Deep tunnelling of CD₃ in fluoro(methoxy)methane

The CD₃ group of fluoro(methoxy)methane (SMILES COCF), with the dihedral F–C–O–C near 70°, turns about its C–O bond. In cm⁻¹, on 2π-periodic functions,

H = −2.96 d²/dφ² + V, V = 569(1 − cos 3φ)/2 − 10(1 − cos 6φ)/2.

V was fitted to MP2/def2-TZVPP energies along a relaxed scan, and F = 2.96 comes from the reduced moment of inertia; the rounded numbers define H.

The ground state, of energy E₀, has period 2π/3. The lowest level whose state gains a phase exp(2πi/3) over that angle lies higher by δ. Bound δ without subtracting two energies. All claims are about this model, not about experiment.

Bounds on E₀, δ and the integrals M and R are rounded outwards (lower ones down, upper ones up), but the tabulated q± and ψ± to the nearest. Ratios, percentages and bounds on δ come from the printed numbers.

Put θ = 3φ, let ψ be the ground state, and write M = ∫ψ² dθ and R = ∫ψ⁻² dθ over one period. Write the other state as fψ, with f(θ + 2π) = exp(2πi/3)f(θ). Then δ = min 26.64∫ψ²|f′|²/∫ψ²|f|². Over any period f changes by √3|f|, so by Cauchy–Schwarz 3|f|² ≤ R∫ψ²|f′|², and δ ≥ 79.92/(MR). Since 4·10 < 569, V rises all the way from θ = 0 to π, and ψ falls. Now try f = 1 + (exp(2πi/3) − 1)t, with t(θ) = R⁻¹∫₀^θ ψ⁻². It has |f|² = 1 − 3t(1 − t), and ψ²t ≤ θ/R up to π, so ∫ψ²|f|² ≥ M − 3π²/R and δ ≤ 79.92/(MR − 3π²).

A rough E₀ is enough. With c = cos θ, exp(2.1c) has local energy 157.0176 − 228.556c + 127.4824c² ≥ 54.5, which is Barta's lower bound. The state cos^8(θ/2) has ⟨c⟩ = 8/9 and energy 26.64·8²/60 + 569/18 − 10·17/(9·10) ≈ 28.42 + 31.61 − 1.89. So 54.5 ≤ E₀ ≤ 58.2.

Start at the barrier top with ψ = 1, ψ′ = 0, and follow ψ″ = qψ, q = (V − E₀)/26.64, into the well. By Sturm's comparison a larger q makes ψ larger. On 4 steps of 45°, use q₊ = (max V − 54.5)/26.64 or q₋ = (min V − 58.2)/26.64, with values of ψ± at each step's end:

θ | V | q₋ | q₊ | ψ₋ | ψ₊
180° to 135° | 569.0 to 480.7 | 15.86 | 19.31 | 11.4 | 15.8
135° to 90° | 480.7 to 274.5 | 8.119 | 16.00 | 128 | 383
90° to 45° | 274.5 to 78.3 | 0.7556 | 8.258 | 469 | 4370
45° to 0° | 78.3 to 0.0 | −2.185 | 0.8944 | held | 16500

The first entries are cosh(3.982π/4) and cosh(4.395π/4). ψ₋ is held constant from the step on which it would turn down, since the true ψ keeps rising. Integrating exactly, M ≤ 2∫ψ₊² ≤ 1.82×10⁸ and R ≤ 2∫ψ₋⁻² ≤ 0.503, which already proves δ ≥ 8.73×10⁻⁷ cm⁻¹. The table refines the steps, and its starred rows use 57.992 ≤ E₀ ≤ 57.993, from 11 plane waves and a Schur complement.

steps | M | R | δ | upper/lower | time
4 | [496000, 1.82×10⁸] | [0.455, 0.503] | [8.73×10⁻⁷, 0.000355] | 410 | 2 ms
20 | [7510000, 2.63×10⁷] | [0.4560, 0.4607] | [6.59×10⁻⁶, 2.34×10⁻⁵] | 3.6 | 3 ms
100 | [1.18×10⁷, 1.70×10⁷] | [0.4566, 0.4589] | [1.02×10⁻⁵, 1.49×10⁻⁵] | 1.46 | 7 ms
500 | [1.30×10⁷, 1.56×10⁷] | [0.4568, 0.4587] | [1.11×10⁻⁵, 1.35×10⁻⁵] | 1.22 | 40 ms
2500 | [1.32×10⁷, 1.53×10⁷] | [0.4568, 0.4586] | [1.13×10⁻⁵, 1.33×10⁻⁵] | 1.18 | 200 ms
2500* | [1.335×10⁷, 1.348×10⁷] | [0.458461, 0.458483] | [1.293×10⁻⁵, 1.306×10⁻⁵] | 1.010 | 200 ms
20000* | [1.3408×10⁷, 1.3424×10⁷] | [0.4584706, 0.4584737] | [1.2985×10⁻⁵, 1.3002×10⁻⁵] | 1.0013 | 1.4 s

At 2500 steps the rough E₀ accounts for 94% of ln(upper/lower). In the end E₀ is known to 0.001 cm⁻¹ and δ to 1.7×10⁻⁸, or 0.13% of itself; subtraction would need both levels to 10 digits (uncertified, it gives 1.2993×10⁻⁵). Half a tunnelling period of the CD₃ group in fluoro(methoxy)methane is about 1.3×10⁻⁶ s. Mathieu's deep-well formula 159.84·√(2/π)·s^(3/4)·exp(−4√s), with s = 569/26.64 ≈ 21.3589 and the term −10(1 − cos 6φ)/2 ignored, gives 1.19×10⁻⁵, or 0.916 times the lower bound.

Gaps and ratios use the printed bounds unless stated. Intermediate decimals and uncertified values are each rounded from full precision. The final bounds are the row with 20000 steps, and the worked staircase is the first row.